Rydberg blockade on a 16-site patch of the kagome lattice, at detuning Δ = 1.5

16 atoms sit on a triangular grid of spacing 1 (dots are empty):
 .   .   .   1   .   .   .
   .   .   2   3   .   .
 4   .   5   .   6   .   7
   8   9  10  11  12  13
 .  14   .  15   .  16   .
A radius of 1.3 blockades 22 pairs: 1–2, 1–3, 2–3, 2–5, 3–6, 4–8, 5–9, 5–10, 6–11, 6–12, 7–13, 8–9, 8–14, 9–10, 9–14, 10–11, 10–15, 11–12, 11–15, 12–13, 12–16, 13–16. No such pair may be doubly excited. In units of half the Rabi frequency, H = −Σ σˣᵢ − Δk on the allowed configurations, where k counts excited atoms and Δ = 1.5. Bound the lowest energy E₀.

Bounds, including those on Hψ/ψ, ⟨k⟩ and the cliques' levels, are rounded outwards (lower ones down, upper ones up). Widths come from the printed bounds.

Keeping the blockade only inside the cliques {1,2,3}, {4}, {5}, {6}, {7}, {8,9,14}, {10,11,15}, {12,13,16} enlarges the space, which can only lower the energy. Each clique is then a superatom whose drive grows as √size, with lowest level −(1.5 + √(2.25 + 4×3))/2 > −2.638 and −(1.5 + √(2.25 + 4×1))/2 = −2, so E₀ ≥ −4×2.638 − 4×2 = −18.552.

Off-diagonal elements are ≤ 0, so E₀ ≥ min Hψ/ψ for any ψ > 0 (Barta). The N(k) configurations with k excitations leave at most F(k) atoms free to be excited. Take ψ = 1.17ᵏ. Then Hψ/ψ (last column) is lowest for an excited set that leaves the most free:
k | N | such a set | its free atoms | F | −k/1.17 − 1.5k − 1.17F ≥
0 | 1 | {} | {1…16} | 16 | −18.72
1 | 16 | {4} | {1,2,3,5,6,7,9…16} | 14 | −18.74
2 | 98 | {4,7} | {1,2,3,5,6,9,10,11,12,14,15,16} | 12 | −18.75
3 | 292 | {4,7,14} | {1,2,3,5,6,10,11,12,15,16} | 10 | −18.77
4 | 446 | {4,7,14,16} | {1,2,3,5,6,10,11,15} | 8 | −18.78
5 | 342 | {1,4,5,7,14} | {6,11,12,15,16} | 5 | −17.63
6 | 126 | {1,4,5,6,14,15} | {7,13,16} | 3 | −17.64
7 | 20 | {1,4,5,6,7,14,15} | {16} | 1 | −17.66
8 | 1 | {1,4,5,6,7,14,15,16} | {} | 0 | −18.84
So this ψ gives E₀ ≥ −18.84. From above, ψ = 1.7ᵏ weights the rows by N×2.89ᵏ ≈ 1, 46.2, 819, 7048, 31,112, 68,947, 73,410, 33,676, 4866. The unrounded weights give ⟨k⟩ ≥ 5.4888, so E₀ ≤ −(1.5 + 2/1.7)⟨k⟩ ≤ −14.69.

Now let ψ be any function of k. Barta gives E₀ ≥ −17.92 if every ratio r(k) = ψ(k+1)/ψ(k) has F(k)r(k) ≤ 17.92 − 1.5k − k/r(k−1). Rounding each down:
  r(0) = 17.92/16 → 1.12
  r(1) = (17.92 − 1.5 − 1/1.12)/14 → 1.109
  r(2) = (17.92 − 3 − 2/1.109)/12 → 1.093
  r(3) = (17.92 − 4.5 − 3/1.093)/10 → 1.067
  r(4) = (17.92 − 6 − 4/1.067)/8 → 1.021
  r(5) = (17.92 − 7.5 − 5/1.021)/5 → 1.104
  r(6) = (17.92 − 9 − 6/1.104)/3 → 1.161
  r(7) = (17.92 − 10.5 − 7/1.161)/1 → 1.39
and finally 17.92 − 12 − 8/1.39 ≈ 0.16 ≥ 0. This is a tridiagonal eigenproblem with squared off-diagonals (k+1)F(k) = 16, 28, 36, 40, 40, 30, 21, 8. Rayleigh's upper bound replaces F(k) by its mean (k+1)N(k+1)/N(k), giving 16, 2²×98/16 ≈ 24.5, 3²×292/98 ≈ 26.8, 4²×446/292 ≈ 24.4, 5²×342/446 ≈ 19.2, 6²×126/342 ≈ 13.3, 7²×20/126 ≈ 7.78, 8²×1/20 ≈ 3.20.

Or each excited atom brings its own factor:
atoms | neighbours | factor | true occupation ≈
4, 7 | 4: {8} | 1.71 | 0.78
1 | 1: {2,3} | 1.43 | 0.74
14, 16 | 14: {8,9} | 1.62 | 0.76
15 | 15: {10,11} | 1.59 | 0.75
2, 3 | 2: {1,3,5} | 0.7 | 0.01
5, 6 | 5: {2,9,10} | 1.59 | 0.73
8, 13 | 8: {4,9,14} | 0.37 | 0.01
9, 12 | 9: {5,8,10,14} | 0.5 | 0.01
10, 11 | 10: {5,9,11,15} | 0.49 | 0.01
Of the 1342 configurations, none is worse than the first of these three:
  {2,6,8,10,13} excited, none free: −7.5 − 1/0.7 − 1/1.59 − 2/0.37 − 1/0.49 ≥ −17.004
  {2,4,6,10,13,14} excited, none free: −9 − 1/0.7 − 1/1.71 − 1/1.59 − 1/0.49 − 1/0.37 − 1/1.62 ≥ −17.004
  {2,4,6,7,10,14,16} excited, none free: −10.5 − 1/0.7 − 2/1.71 − 1/1.59 − 1/0.49 − 2/1.62 ≥ −17.003
So E₀ ≥ −17.004, against −18.84 with one factor.

Barta's and Rayleigh's bounds, each optimized separately, with parameters counted after symmetry and widths relative to the 4.1615 that driving provably gains below −12:
  ψ(k), from the two tridiagonal eigenvalues (8 parameters): [−17.9114, −14.8268], 74%
  a factor per excited atom (9 parameters): [−16.9872, −16.1500], 20%
  × a function of k (16 parameters): [−16.6563, −16.1527], 12%
  × a factor per free atom (21 parameters, 0.3 s): [−16.2177, −16.1609], 1.4%
  × pair factors at distance 2 in the blockade graph (30 parameters, 0.5 s): [−16.1945, −16.1610], 0.80%
  eigenvector (all 1342 configurations): [−16.1616, −16.1615]

Eigenvectors also give E₀ ≥ −14.6808 at Δ = 1.25 and −17.7365 at 1.75. By concavity in Δ, the ground state's ⟨k⟩ lies between 4(16.1615 − 14.6808) = 5.9228 and 4(17.7365 − 16.1615) = 6.3.